Casimir inequalities for the spin-½ Heisenberg triangular tube

Each cell n ∈ ℤ has spins aₙ, bₙ and cₙ of length ½ (ħ = 1), and

H = Σₙ [−aₙ·aₙ₊₁ − bₙ·bₙ₊₁ − cₙ·cₙ₊₁ + 2 (aₙ·bₙ + bₙ·cₙ + aₙ·cₙ)].

Bound the ground-state energy per cell, e, in exact rationals by adding angular momenta.

Bounds and percentage ranges are rounded outwards (lower ends down, upper ends up). The gap and percentages come from the printed bounds.

Averaged over n, let x = ⟨aₙ·aₙ₊₁ + bₙ·bₙ₊₁ + cₙ·cₙ₊₁⟩/3 and y = ⟨aₙ·bₙ + aₙ·cₙ + bₙ·cₙ⟩/3, so that e = −3x + 6y. A block here is two groups of spins, with one coupling inside each and one between them. The pairs in a group of total length A add up to [A(A + 1) − Σs(s + 1)]/2, and groups of lengths A ≥ B have a scalar product in [−B(A + 1), AB]. A block's lowest level, averaged over its images under the lattice's symmetries, is a linear inequality on the means, and a linear program combines these.

Single bonds give x ≤ 1/4 and y ≥ −3/4, so e ≥ −3/4 − 9/2 = −21/4 = −5.25.

Blocks of three spins:
- (a₁ + b₁ + c₁)² ≥ 3/4 (spin ½ or more) puts its three pairs' sum at or above (3/4 − 3×3/4)/2, so y ≥ −1/4 (the last optimum had −3/4).
Then e = −3x + 6y ≥ −3/4 − 3/2 = −9/4 = −2.25. An optimal point is x = 1/4, y = −1/4. Such blocks of four, five or six gain nothing in x and y alone.

All two-group blocks of up to six among seven consecutive spins (ordered a₁, b₁, c₁, a₂, …), with 5 unknowns, stay at −9/4.

From above, take products of blocks in which two groups at full length are coupled to their least total spin. The projection theorem gives the moments, and a bond between blocks has their product. Periods of 1, 2 and 3 cells were searched.
- Single spins, repeated every cell: point a₁, c₁ up and b₁ down. Then x = 1/4 and y = (−2×1/4 + 1/4)/3 = −1/12, so e ≤ −5/4 = −1.25.
- Pairs, repeated every cell: couple b₁ with c₁ to a singlet, so that ⟨b₁·c₁⟩ = −3/4; point a₁ up. Then x = (1/4 + 2×0)/3 = 1/12 and y = (2×0 − 3/4)/3 = −1/4, so e ≤ −7/4 = −1.75.
- Up to four spins: nothing lower was found.

Numerically, weighted clusters of 13 spins certify e ≥ −2.089 (2 s for the best cluster tried), and a matrix-product state of bond dimension 32 certifies e ≤ −2.042 (0.8 s). The gap between the rational bounds −9/4 and −7/4 is 0.500, about 24% of |e| ≈ 2.042. By the numerical bounds, the rational lower bound's own error is 32 to 42% of that gap.

The matrix-product state has x = 0.2038 and y = −0.2386 (uncertified). Its excess over −9/4 is the sum of each inequality's slack times its multiplier:

inequality | slack | multiplier | product
x ≤ 1/4 | 0.0462 | 3 | 0.1386
y ≥ −1/4 | 0.0114 | 6 | 0.0684

These products, from the rounded means, add up to 0.2070.